Energy bounds for the spin-½ transverse-field Ising chain with bonds from the substitution A → AABB, B → AA

An infinite chain has spins Sₙ of length ½ (ħ = 1). A bond of type A adds −SˣₙSˣₙ₊₁ to H, and one of type B adds −0.5 SˣₙSˣₙ₊₁. Each site adds −0.75 Sᶻₙ. The letters are those of the infinite word that A → AABB, B → AA generates. Bound the ground-state energy per site, e.

Bounds are rounded outwards (lower ones down, upper ones up). Gaps come from the printed bounds.

The word begins AABBAABBAAAAAABBAABBAAAA. The letter counts transform by [[2, 2], [2, 0]], with leading eigenvalue 1 + √5, so A and B have frequencies (−1 + √5)/2 and (3 − √5)/2. Counting longer words in the substituted ones gives theirs likewise. Share each term equally among the windows of three spins that hold it. H is the sum of the windows' operators, so e is at least the mean of their lowest levels.

bonds | frequency | operator | lowest level
AA | (−5 + 3√5)/4 | −0.5 Sˣ₁Sˣ₂ − 0.5 Sˣ₂Sˣ₃ − 0.25 Sᶻ₁ − 0.25 Sᶻ₂ − 0.25 Sᶻ₃ | −0.4367
AB | (3 − √5)/4 | −0.5 Sˣ₁Sˣ₂ − 0.25 Sˣ₂Sˣ₃ − 0.25 Sᶻ₁ − 0.25 Sᶻ₂ − 0.25 Sᶻ₃ | −0.4130
BA | (3 − √5)/4 | −0.25 Sˣ₁Sˣ₂ − 0.5 Sˣ₂Sˣ₃ − 0.25 Sᶻ₁ − 0.25 Sᶻ₂ − 0.25 Sᶻ₃ | −0.4130
BB | (3 − √5)/4 | −0.25 Sˣ₁Sˣ₂ − 0.25 Sˣ₂Sˣ₃ − 0.25 Sᶻ₁ − 0.25 Sᶻ₂ − 0.25 Sᶻ₃ | −0.3906

So e ≥ −0.4189.

On four spins equal shares give −0.4147. Shares may depend on the word, if they still add up along the chain. These optimized and rounded ones do better:

bonds | frequency | operator | lowest level
AAA | −2 + √5 | −0.24 Sˣ₁Sˣ₂ − 0.52 Sˣ₂Sˣ₃ − 0.24 Sˣ₃Sˣ₄ − 0.04 Sᶻ₁ − 0.34 Sᶻ₂ − 0.34 Sᶻ₃ − 0.03 Sᶻ₄ | −0.4226
AAB | (3 − √5)/4 | −0.24 Sˣ₁Sˣ₂ − 0.58 Sˣ₂Sˣ₃ − 0.18 Sˣ₃Sˣ₄ − 0.04 Sᶻ₁ − 0.36 Sᶻ₂ − 0.48 Sᶻ₃ − 0.05 Sᶻ₄ | −0.5041
ABB | (3 − √5)/4 | −0.18 Sˣ₁Sˣ₂ − 0.2 Sˣ₂Sˣ₃ − 0.12 Sˣ₃Sˣ₄ − 0.02 Sᶻ₁ − 0.24 Sᶻ₂ − 0.32 Sᶻ₃ − 0.01 Sᶻ₄ | −0.3104
BAA | (3 − √5)/4 | −0.18 Sˣ₁Sˣ₂ − 0.58 Sˣ₂Sˣ₃ − 0.24 Sˣ₃Sˣ₄ − 0.04 Sᶻ₁ − 0.48 Sᶻ₂ − 0.36 Sᶻ₃ − 0.03 Sᶻ₄ | −0.4946
BBA | (3 − √5)/4 | −0.12 Sˣ₁Sˣ₂ − 0.2 Sˣ₂Sˣ₃ − 0.18 Sˣ₃Sˣ₄ − 0.34 Sᶻ₂ − 0.22 Sᶻ₃ − 0.01 Sᶻ₄ | −0.3019

So e ≥ −0.4075.

From above, cut the chain into blocks in symmetrized ground states, so that cut bonds average to zero. For example, open blocks have ground energies −0.791 for A, −0.760 for B, −1.626 for AAA, −1.594 for AAB and −1.562 for ABB. Optimized cuts give e ≤ −0.389 for blocks of up to 2 spins, −0.40039 for 4, −0.4011 for 6, −0.4035 for 8, −0.4035 for 10, −0.4042 for 12 and −0.4042 for 14. With up to six, the main blocks are AAAAA (35% of the spins), BAABB (35%) and BAAB (18%). After 6 substitutions A and B become blocks of 1344 and 832 spins that tile the chain with the frequencies of A and B. On them, matrix-product states of bond dimension 16 have energies of at most −544.640 and −337.074, so the mean energy over the mean length gives e ≤ −0.40521.

In the optimized lower bounds below, each window may pass to the next any operator on their common spins, which can beat the shares printed above. A gap is the distance to −0.40521, as a fraction of |e| ≈ 0.40521.

spins | words | equal shares | gap | optimized | gap | time
3 | 4 | −0.4189 | 3.4% | −0.4119 | 1.7% | 0.1 s
4 | 5 | −0.4147 | 2.3% | −0.4073 | 0.52% | 0.2 s
5 | 7 | −0.4125 | 1.8% | −0.40597 | 0.19% | 0.4 s
6 | 9 | −0.4111 | 1.5% | −0.40552 | 0.077% | 2 s

Hence −0.40552 ≤ e ≤ −0.40521. The lower bound comes from the optimized windows of six spins in this table, by a separate certificate that is not printed.